Lowest level of a quantum-well structure with 200 meV barriers

In this cross-section the outer rectangles reach to infinity. The inner columns are 4, 6 and 3 nm wide, and the inner rows, from the top, 6, 4 and 3 nm high.

  1    2    3   [4]   5
  6   [7]  [8]  [9]  10
 11   12  [13] [14]  15
 16  [17] [18] [19] [20]
 21  [22]  23   24   25

Brackets mark the well material, with V = 0 and effective mass m = 0.1. Elsewhere V = 200 meV and m = 0.1. Bound the lowest level E of −∇·c∇ + V in the plane, where c = (38.1/m) meV·nm², and its binding energy below the continuum of the quantum wells. Where is the coarse lower bound's slack?

Bounds, including those on the binding energy, are rounded outwards (lower ones down, upper ones up). Gaps and binding energies come from the printed bounds.

In meV and nm, c = 381.0 throughout. Motion along any one column or row costs at least that line's one-dimensional lowest level ε.

line | well widths | ε ≥
column 1, 6, 11, 16, 21 | no well | 200
column 2, 7, 12, 17, 22 | 6 nm and unbounded | 0
column 3, 8, 13, 18, 23 | 13 nm | 15
column 4, 9, 14, 19, 24 | unbounded | 0
column 5, 10, 15, 20, 25 | 3 nm | 101.9
row 1, 2, 3, 4, 5 | 3 nm | 101.9
row 6, 7, 8, 9, 10 | 13 nm | 15
row 11, 12, 13, 14, 15 | 9 nm | 26.8
row 16, 17, 18, 19, 20 | unbounded | 0
row 21, 22, 23, 24, 25 | 4 nm | 77.2

The outermost lines put the continuum's edge between 77.2121 and 77.2122. With ε as the potential along the other axis, and c throughout, the adiabatic bound is E ≥ 23.3 by columns and 29.0 by rows. Hard walls around a 9×13 nm rectangle give E ≤ 381.0×250π²/13689 ≤ 68.7, already a bound state.

Hersch's method gives each shared border its own number p, and adds p∫ψ² over that border to the energy on one side and −p∫ψ² on the other, which changes nothing in total. Each rectangle then separates into intervals with these Robin coefficients at their ends (c∂ψ/∂n + pψ = 0), and E is at least the lowest rectangle's level. The table gives each interval's two coefficients and its ground state, with rounded constants and coordinates measured within the rectangle, and adds up the exact levels, each rounded down.

rectangle | x ends: ground state | y ends: ground state | level ≥
1 | (open, −192): exp(0.504x) | (−161, open): exp(−0.423y) | 200 − 96.8 − 68.1 = 35.1
2 | (192, −14): sin(0.243x + 0.45) | (−267, open): exp(−0.701y) | 200 + 22.4 − 187.2 = 35.2
3 | (14, −64): cosh(0.192x + 0.19) | (−239, open): exp(−0.627y) | 200 − 14.1 − 150.0 = 35.9
4 | (64, 232): cos(0.438x − 0.37) | (−120, open): exp(−0.315y) | 73.0 − 37.8 = 35.2
5 | (−232, open): exp(−0.609x) | (−94, open): exp(−0.247y) | 200 − 141.3 − 23.2 = 35.5
6 | (open, −276): exp(0.724x) | (138, 161): cos(0.304y − 0.87) | 200 − 200.0 + 35.1 = 35.1
7 | (276, −78): sinh(0.104x + 0.15) | (126, 267): sin(0.323(6−y) + 0.43) | −4.2 + 39.6 = 35.4
8 | (78, 43): cos(0.211x − 0.77) | (7, 239): sin(0.220(6−y) + 0.34) | 16.8 + 18.3 = 35.1
9 | (−43, 258): sin(0.265(3−x) + 0.37) | (−12, 120): sin(0.153(6−y) + 0.45) | 26.7 + 8.8 = 35.5
10 | (−258, open): exp(−0.677x) | (2, 94): cos(0.168y − 0.031) | 200 − 174.8 + 10.6 = 35.8
11 | (open, −186): exp(0.488x) | (−90, −138): cosh(0.441y − 0.60) | 200 − 90.9 − 74.0 = 35.1
12 | (186, −195): cosh(0.512x + 1.9) | (−78, −126): cosh(0.412y − 0.54) | 200 − 100.0 − 64.8 = 35.2
13 | (195, 49): sin(0.260x + 0.47) | (55, −7): cos(0.157y − 0.74) | 25.7 + 9.3 = 35.0
14 | (−49, 235): sin(0.235(3−x) + 0.36) | (51, 12): cos(0.192y − 0.61) | 21.1 + 14.1 = 35.2
15 | (−235, open): exp(−0.617x) | (−60, −2): cosh(0.224(4−y) − 0.023) | 200 − 145.0 − 19.2 = 35.8
16 | (open, −277): exp(0.727x) | (36, 90): cos(0.313y − 0.29) | 200 − 201.4 + 37.3 = 35.9
17 | (277, −91): sinh(0.178x + 0.25) | (79, 78): cos(0.353y − 0.53) | −12.1 + 47.3 = 35.2
18 | (91, 38): cos(0.213x − 0.84) | (239, −55): sin(0.217y + 0.33) | 17.3 + 17.9 = 35.2
19 | (−38, 118): sin(0.179(3−x) + 0.53) | (268, −51): sin(0.245y + 0.34) | 12.2 + 22.9 = 35.1
20 | (−118, open): exp(−0.310x) | (235, 60): cos(0.435y − 0.96) | −36.6 + 72.0 = 35.4
21 | (open, −248): exp(0.651x) | (open, −36): exp(0.0945y) | 200 − 161.5 − 3.5 = 35.0
22 | (248, 62): sin(0.368x + 0.51) | (open, −79): exp(0.207y) | 51.6 − 16.4 = 35.2
23 | (−62, −2): cosh(0.198(6−x) − 0.027) | (open, −239): exp(0.627y) | 200 − 15.0 − 150.0 = 35.0
24 | (2, 85): cos(0.250x − 0.021) | (open, −268): exp(0.703y) | 200 + 23.7 − 188.6 = 35.1
25 | (−85, open): exp(−0.223x) | (open, −235): exp(0.617y) | 200 − 19.0 − 145.0 = 36.0

Hence E ≥ 35.0, set by rectangles 13, 21 and 23. Subdividing tightens this. Each row below uses the optimal p on its grid for the lower bound, and Rayleigh–Ritz with piecewise biquadratic functions for the upper one. Those end in exponential tails.

parts per inner side | per open side | numbers p | lower | upper | gap/binding | time
1 | 1 | 40 | 35.28 | 37.23 | 4.7% | 10 ms
2 | 2 | 180 | 35.66 | 36.02 | 0.87% | 30 ms
4 | 4 | 760 | 35.836 | 35.918 | 0.20% | 70 ms
8 | 8 | 3120 | 35.889 | 35.911 | 0.053% | 0.3 s
16 | 17 | 13284 | 35.9042 | 35.9093 | 0.012% | 1.7 s

It binds by 41.3028 to 41.3080 meV (the table divides by the first), where the adiabatic bound allows 48.3 and the certificate 42.3.

With undivided rectangles, the best p makes all 25 levels equal, and their Lagrange multipliers act as probabilities. On the best trial state the 25 inequalities have a total slack of 35.9093 − 35.28 ≈ 0.63. The shares, uncertified, are:

rectangle | multiplier | trial probability | slack
8 | 32.7% | 33.4% | 18.6%
13 | 27.4% | 27.4% | 9.5%
9 | 8.4% | 8.9% | 3.3%
14 | 8.2% | 8.2% | 2.9%
18 | 7.7% | 7.6% | 7.7%
7 | 5.5% | 5.0% | 10.5%
19 | 2.5% | 2.5% | 2.3%
12 | 1.2% | 1.4% | 7.3%
17 | 1.1% | 0.9% | 8.0%
3 | 0.7% | 0.8% | 5.5%
15 | 0.6% | 0.7% | 4.7%
10 | 0.6% | 0.6% | 0.4%
23 | 0.6% | 0.6% | 7.0%
4 | 0.7% | 0.6% | 3.0%
20 | 0.7% | 0.5% | 3.0%
22 | 0.7% | 0.3% | 3.6%
24 | 0.1% | 0.2% | 0.6%
2 | 0.2% | 0.1% | 1.0%
the other seven together | 0.4% | 0.3% | 1.1%